A random-field ferromagnet on the maple-leaf lattice, repeating every 24 sites

The infinite maple-leaf lattice consists of the integer points (x, y) with x + 3y not divisible by 7, with metric R² = x² + xy + y². Spins σ = ±1 have H = −Σ J σσ′ − Σ η σ, with bonds on the pairs at R² = 1. The couplings have periods (6,−2) and (2,4). A cell's sites are a (4,−1), b (5,−1), c (1,0), d (2,0), e (3,0), f (4,0), g (5,0), h (0,1), i (1,1), j (2,1), k (3,1), l (5,1), m (6,1), n (0,2), o (2,2), p (3,2), q (4,2), r (5,2), s (6,2), t (1,3), u (2,3), v (3,3), w (4,3), x (1,4). Two letters name a bond, which may cross into the next cell. Unless listed, J = 1 and η = 0.

Sample 1: η = −1 on c, d; η = 2 on x; η = −3 on a, o; η = −4 on e, m; η = 5 on h, s.
Sample 2: η = −1 on g, r; η = 1 on o, q; η = −2 on b, u; η = 2 on h; η = −3 on a, e; η = 3 on c, w, x; η = 4 on l, m, n; η = −5 on j; η = 5 on k, s.
Sample 3: η = 1 on q; η = −2 on j; η = 2 on c, d, s; η = −3 on n, p, x; η = 3 on a, f, m; η = −4 on e, k, u; η = 4 on h, t; η = −5 on w; η = 5 on l.
Sample 4: η = −1 on w; η = −2 on f, p; η = −3 on i, o; η = 3 on v, x; η = −4 on d, k; η = 4 on g; η = −5 on u.

Bound each sample's ground-state energy per cell, E₀, over all configurations of the infinite lattice.

Per cell, E = −S + 2W, where S is the sum of the strengths |J| and |η|, and W is that sum over the broken (positive) terms. A path of bonds between opposite fields, written [a…b], must break a bond or an end's field. If such paths are weighted so that those through each term add to at most its strength, their total weight is at most W. Those tried here repeat no letter and have at most 6 terms.

Sample 1 has S = 88. Its shortest candidates have 3 terms ([as], [ax], [ch], [ms]), and the best weights give W ≥ 4. Breaking as, ax, ch, ms in every cell would pay for these, but gives [abx] no break. Allowing up to 4, 5 terms (21, 74 candidates) gives 11, 12.
The certificate puts weight 1 on [as], [ax], [ch], [ms], [abh], [dih], [hnm], [mrs], [mts], [otx], [efgh], [ouxs]. So E₀ ≥ −88 + 2·12 = −64.
Setting σ = +1 only on s breaks as, ms, rs, st, sx, h, x (a single letter is a field), so W = 12 and E₀ = −64. The shortest paths proved 33% of W.

Sample 2 has S = 112. Its shortest candidates have 3 terms ([as], [ax], [bh], [bx], [ek], [gh], [gl], [gn], [jk], [jo], [lr], [mr], [ou], [qr], [rs], [rw], [ux]), and the best weights give W ≥ 10. Breaking as, ax, bh, bx, ek, jk, ux, g, o, r in every cell would pay for these, but gives [afk] no break. Allowing up to 4, 5 terms (84, 319 candidates) gives 16, 17.
The certificate puts weight 1 on [ax], [bh], [gh], [jk], [jo], [rs], [ux], [abx], [bgl], [cij], [cde], [eas], [efk], [jek], [jdw], [uvw], [afgn]. So E₀ ≥ −112 + 2·17 = −78.
Setting σ = +1 on the whole cell breaks a, b, e, g, j, r, u, so W = 17 and E₀ = −78. The shortest paths proved 59% of W.

Sample 3 has S = 117. Its shortest candidates have 3 terms ([ae], [ax], [cw], [de], [dj], [dw], [ef], [fk], [hn], [ln], [mn], [pq], [qw], [sx], [tu], [tx]), and the best weights give W ≥ 14. Breaking ae, ax, cw, ef, fk, hn, ln, mn, sx, tu, tx, d, q in every cell would pay for these, but gives [abx] no break. Allowing up to 4, 5 terms (86, 328 candidates) gives 21, 22.
The certificate puts weight 1 on [ae], [de], [dj], [ef], [fk], [hn], [ln], [mn], [qw], [sx], [tx], [tu], [axu], [cdw], [cvw], [fbx], [hcw], [hij], [kot], [lrw], [lqvp], [pqrs]. So E₀ ≥ −117 + 2·22 = −73.
Setting σ = −1 only on e, j, k, o, p, u, v, w breaks ae, cv, cw, de, dj, dw, ef, fk, ij, ot, pq, qv, qw, rw, tu, ux, n, x, so W = 22 and E₀ = −73. The shortest paths proved 64% of W.

Sample 4 has S = 94. Its shortest candidates have 3 terms ([fg], [pv], [uv], [ux], [vw]), and the best weights give W ≥ 5. Breaking fg, pv, uv, ux, vw in every cell would pay for these, but gives [dcv] no break. Allowing up to 4 terms (26 candidates) gives 10.
The certificate puts weight 1 on [pv], [ux], [uv], [vw], [fax], [fbg], [ghi], [gni], [gfk], [otx]. So E₀ ≥ −94 + 2·10 = −74.
Setting σ = −1 on the whole cell breaks g, v, x, so W = 10 and E₀ = −74. The shortest paths proved 50% of W.

All this took 2 s.